TM gap above band 2 of a rectangular photonic crystal of round rods, with plane group p2mg

Light in the plane of an infinite crystal obeys −∇²E = (2πν)² εE, for the field perpendicular to the plane, where ν is 1 over the vacuum wavelength. The cell is spanned by perpendicular vectors of lengths 1 and 1.5. With centres in fractional coordinates, ε = 9 in discs of radius 0.16 centred at (1/4, 1/4) and (3/4, 3/4); ε = 9 in discs of radius 0.08 centred at (0, 1/2) and (1/2, 1/2); and ε = 1 elsewhere. Bound max ν₂(k) and min ν₃(k) over the Brillouin zone.

Bounds, including that on |k|, are rounded outwards (lower ones down, upper ones up). So are the percentages that bound gap/midgap, which come from the printed bounds on ν.

Wave vectors are listed in the reciprocal basis, so exp(2πi G·r) is periodic for integers G = (h, j), and |G|² = h² + (4/9)j². The discs fill f = 2×π×0.16²/1.5 ≈ 0.1072 and 2×π×0.08²/1.5 ≈ 0.02681 of the cell. So ε has mean 2.072 and Fourier coefficients 8 × Σ f F S, where F = 2J₁(x)/x at x = 2π|G| × radius, and S is the mean of exp(−2πi G·r) over the centres. These are the first few, with each entry calculated from unrounded values:

G | G² | x | F | S | coefficient
(0, 1) | 4/9 | 0.67, 0.34 | 0.945, 0.986 | 0, −1 | −0.211
(1, 0) | 1 | 1.01, 0.50 | 0.879, 0.969 | 0, 0 | 0
(1, 1) | 13/9 | 1.21, 0.60 | 0.828, 0.955 | −1, 0 | −0.711
(0, 2) | 16/9 | 1.34, 0.67 | 0.792, 0.945 | −1, 1 | −0.476
(1, 2) | 25/9 | 1.68, 0.84 | 0.688, 0.915 | 0, 0 | 0
(2, 0) | 4 | 2.01, 1.01 | 0.573, 0.879 | −1, 1 | −0.303
(0, 3) | 4 | 2.01, 1.01 | 0.573, 0.879 | 0, −1 | −0.188

Write [g] for a function's matrix in the kept plane waves. Ritz's method, with [ε], gives upper bounds. By Cauchy–Schwarz, multiplication by a positive g is at least the operator that is [1/g]⁻¹ on those waves and 0 on the rest. Apply that to g = c − ε, with a constant c > 9. The omitted waves then decouple and see ε = c. So replacing [ε] by c − [1/g]⁻¹ gives lower bounds, so long as each omitted wave has |k + G|² ≥ cν².

For example, at k = (0, 1/2) keep the two waves with |k + G|² = 1/9, the next having 1. The better standing wave puts 0.1340 + 0.0264 of its square in the discs, so ν₁² ≤ (1/9)/(0.1604×9 + 0.8396×1), or ν₁ ≤ 0.221. For ν = 0.199, c ≈ 25.25, and the replacement's larger eigenvalue is c − 1/(0.1604×0.061538 + 0.8396×0.041237) ≈ 2.775, at most |k|²/ν² ≈ 2.806. So ν₁ ≥ 0.199 there.

Symmetry and time reversal leave 1/4 of the zone, a quadrilateral with corners Γ = (0, 0), Y = (0, 1/2), X = (1/2, 0) and S = (1/2, 1/2). There |k| ≤ 0.601, so c = (least omitted |G| − 0.601)²/0.57², rounded down, serves up to ν = 0.57. Where a coarse search puts the edges:

waves | next G² | c | ν₂ at (1/4, 0) | ν₃ at S | time
15 | 4 | 6.02 | ≤ 0.377, no lower bound | ≤ 0.500, no lower bound | 4 ms
47 | 97/9 | 22.1 | [0.3576, 0.3668] | [0.468, 0.493] | 10 ms
133 | 256/9 | 68.9 | [0.3646, 0.3662] | [0.4847, 0.4874] | 33 ms
349 | 676/9 | 200 | [0.36575, 0.36607] | [0.48645, 0.48702] | 0.3 s

With 349 waves, the symmetry points and corners have:

k | vacuum ν² | ν₂ | ν₃
Γ | 0, 4/9 (×2) | [0.362, 0.363] | [0.495, 0.497]
Y | 1/9 (×2), 1 (×2) | [0.233, 0.234] | [0.533, 0.535]
X | 1/4 (×2), 25/36 (×4) | [0.312, 0.314] | [0.533, 0.534]
S | 13/36 (×4) | [0.332, 0.333] | [0.486, 0.488]

The quadratic form is convex in k. So on a triangle, the top Ritz value in the centre's two lowest states is greatest at a corner, and bounds ν₂ from above. Five triangles give ν₂ ≤ 0.3890:

corners | its ν there
Γ, (0, 1/4), (1/4, 1/4) | 0.3830, 0.3235, 0.3446
Γ, X, (1/4, 1/4) | 0.3890, 0.3890, 0.3544
(0, 1/4), Y, (1/4, 1/4) | 0.3197, 0.2397, 0.3516
(1/4, 1/4), Y, S | 0.3475, 0.2488, 0.3887
(1/4, 1/4), X, S | 0.3752, 0.3495, 0.3675

For ν₃, take the lower-bound form, replace it by its tangent in k at the centre, and add a large penalty, of rank two, on its own two lowest states there. The least eigenvalue is then at most ν₃², and concave in k, so it's least at a corner. Five triangles give ν₃ ≥ 0.4448:

corners | its ν there
Γ, Y, (1/4, 1/4) | 0.4595, 0.5186, 0.5020
Γ, X, (1/4, 1/4) | 0.4620, 0.4591, 0.5013
(1/4, 1/4), Y, (1/4, 1/2) | 0.5012, 0.5243, 0.5157
(1/4, 1/4), (1/4, 1/2), S | 0.5059, 0.5136, 0.4449
(1/4, 1/4), X, S | 0.4899, 0.5047, 0.4448

Now bisect the worst cell repeatedly, each half keeping its parent's bound if that is better.

triangles | max ν₂ ≤ | min ν₃ ≥ | gap/midgap ≥ | time
2 + 2 | 0.4191 | 0.3692 | not proved | 0.1 s
5 + 5 | 0.3890 | 0.4448 | 13.3% | 0.4 s
20 + 20 | 0.3713 | 0.4826 | 26.0% | 1.7 s
80 + 80 | 0.3664 | 0.4864 | 28.1% | 7.1 s

So 0.3664 < ν < 0.4864 has no TM mode. Conversely ν₂ ≥ 0.3659 at (7/32, 0) and ν₃ ≤ 0.48702 at S, which encloses both edges and limits the ratio to 28.5%. Before rounding, the cutoff's uncertainty in those two levels makes up nearly all of the enclosures' combined width. Those two Ritz states hold 87% and 50% of their electric energy where ε = 9.

TE modes fill this gap: band 2 runs from below 0.305 at Y to above 0.56 at Γ.

With 147 waves and other sizes:

radius | max ν₂ | min ν₃
0.145, 0.065 | [0.384, 0.388] | [0.515, 0.521]
0.155, 0.075 | [0.370, 0.373] | [0.494, 0.499]
0.165, 0.085 | [0.357, 0.361] | [0.472, 0.477]
0.175, 0.095 | [0.346, 0.349] | [0.452, 0.456]

Raising ε anywhere lowers every frequency, so 0.388 < ν < 0.452 stays free of TM modes even if each radius errs independently by up to 0.015.